Ground state of 25 particles with the inverse-cube repulsion 1/r³ on a cone

25 identical classical particles lie on the cone z = 2ρ, ρ ≤ 1 (ρ is the distance from the z axis). Each of the 300 pairs adds v = 1/r³, with r the straight-line distance. Enclose the lowest energy E₀ over all configurations.

Bounds, including the cost of any other n, are rounded outwards (lower ones down, upper ones up). Gaps come from the printed bounds.

The tangent in r² at r = 1.8 gives v ≥ 0.42866 − 0.079384r² (rounded outwards). All points lie in a ball of squared radius 1.5625, so Σ_pairs r² ≤ 976.5625, and E₀ ≥ 51. A regular 25-gon at ρ = 1 has the distances 0.251, 0.497, 0.736, 0.964, 1.176, 1.369, 1.541, 1.689, 1.81, 1.902, 1.965, 1.996. Unrounded, they give v = 63.5, 8.13, 2.51, 1.12, 0.616, 0.390, 0.273, 0.208, 0.169, 0.145, 0.132, 0.126, so E₀ ≤ 1933.

The best of 600 numerical descents (point group Cs), with its particles grouped by place on the meridian, and with distances and energies from the unrounded positions:
particles | ρ | z | azimuths φ (°) | nearest r | Σv within
1 | 0 | 0 | – | 0.554 | 0
2 | 0.25 to 0.26 | 0.5 to 0.53 | 148 328 | 0.512 | 7.43
4 | 0.485 | 0.97 | 21 102 194 275 | 0.59 to 0.6 | 15.31
7 | 0.7 to 0.75 | 1.41 to 1.51 | 18 69 123 173 226 278 328 | 0.6 to 0.63 | 33.38
11 | 1 | 2 | 0 34 66 99 132 164 197 229 262 296 328 | 0.55 to 0.56 | 76.72
Pairs between rows add 10.76 (1 with 2), 3.13 (1 with 3), 1.57 (1 with 4), 0.98 (1 with 5), 26.46 (2 with 3), 7.89 (2 with 4), 3.79 (2 with 5), 48.50 (3 with 4), 15.22 (3 with 5), 86.93 (4 with 5). The total, verified and rounded up, gives E₀ ≤ 338.1.

Let K(x, x′) = Σ_m K_m(s, s′) cos m(φ − φ′), s being the place on the meridian. If each K_m is a positive semidefinite form in a few functions of s, then Σ_ij K, with i = j included, is a sum of squares. Subtracting it and sharing the one-body terms among the pairs gives E₀ ≥ 300 min [v − 2K(x, x′) + W(x) + W(x′)] with W = −K(x, x)/24. With functions adapted to the trial configuration above, a semidefinite program picks K at sampled positions, and the minimum is then bounded rigorously on small cells that cover all positions. Its dual, the relaxed optimum, is a pair distribution that no configuration need have. The table gives its (uncertified) particle count and mean z in zones cut midway between the rows above. Gaps are relative to 25a|v′(a)| = 427, with a = 0.560 the median nearest distance.
functions for m = 0, 1, … | relaxed optimum | lower bound | gap | seconds
5 3 1 1 | 1.44 at 0.01, 0.3 at 0.62, 5.48 at 1.08, 0.54 at 1.25, 17.24 at 1.99 | 176 | 38% | 5.2
6 4 3 2 1 1 | 1.51 at ≈0, 1.2 at 0.66, 2.33 at 0.86, 5.85 at 1.36, 14.11 at 2 | 264.6 | 17% | 4.8
9 6 5 4 3 2 2 1 1 | 1 at ≈0, 1.91 at 0.55, 3.34 at 0.96, 6.76 at 1.43, 11.99 at 2 | 326.5 | 2.7% | 5.4
12 10 8 7 6 5 4 3 3 2 1 1 1 | 1 at ≈0, 1.86 at 0.51, 4.11 at 0.97, 6.85 at 1.47, 11.18 at 2 | 335.5 | 0.61% | 15
13 12 11 10 9 7 7 6 5 4 3 3 2 1 1 | 1 at ≈0, 1.87 at 0.51, 3.99 at 0.96, 6.9 at 1.47, 11.24 at 2 | 336.3 | 0.42% | 42

A harmonic costs nothing on a thin ring where its own sum vanishes. On the trial's largest row, the unrounded angles give Σ_ij cos m(φ − φ′) = 0.0004, 0.0003, 0.01, 0.02, 0.0001, 0.0002, 0.06, 0.04, 0.01, 0.03, 120.45, 0.06, 0.01, 0.13 for m = 1 to 14. Of the best kernel's gap of 1.8 (with shares from unrounded values), 30% is the trial's Σ_ij K, led by m = 2 (7%), m = 0 (6%), m = 3 (4%) and m = 6 (4%). Passing from sampled positions to whole cells loses 44%, and the rest is pairs above the minimum.

The number n of particles with z < 1.75 is 14 in the trial and 13.76 in the best kernel's relaxed optimum. Once n is fixed, pairs with two, one or no particles there can have separate minima. For n = 14 a new kernel gives 91 × 1.16521 + 154 × 1.14267 + 55 × 0.99467 ≥ 336.7. One more kernel is made for n = 0 to 13 together and one for n = 15 to 25 together (104 s in all), and each n takes the best bound from any kernel, the earlier ones included:
n | E, at least
0 to 11 | 349.9
12 | 344.2
13 | 338.5
14 | 336.7
15 | 341.3
16 | 348.2
17 to 25 | 354.9
Every ground state thus has n = 14, and any other n costs at least 0.4 more. In all, 336.7 ≤ E₀ ≤ 338.1, a gap of 0.33% against the tangent's 67%.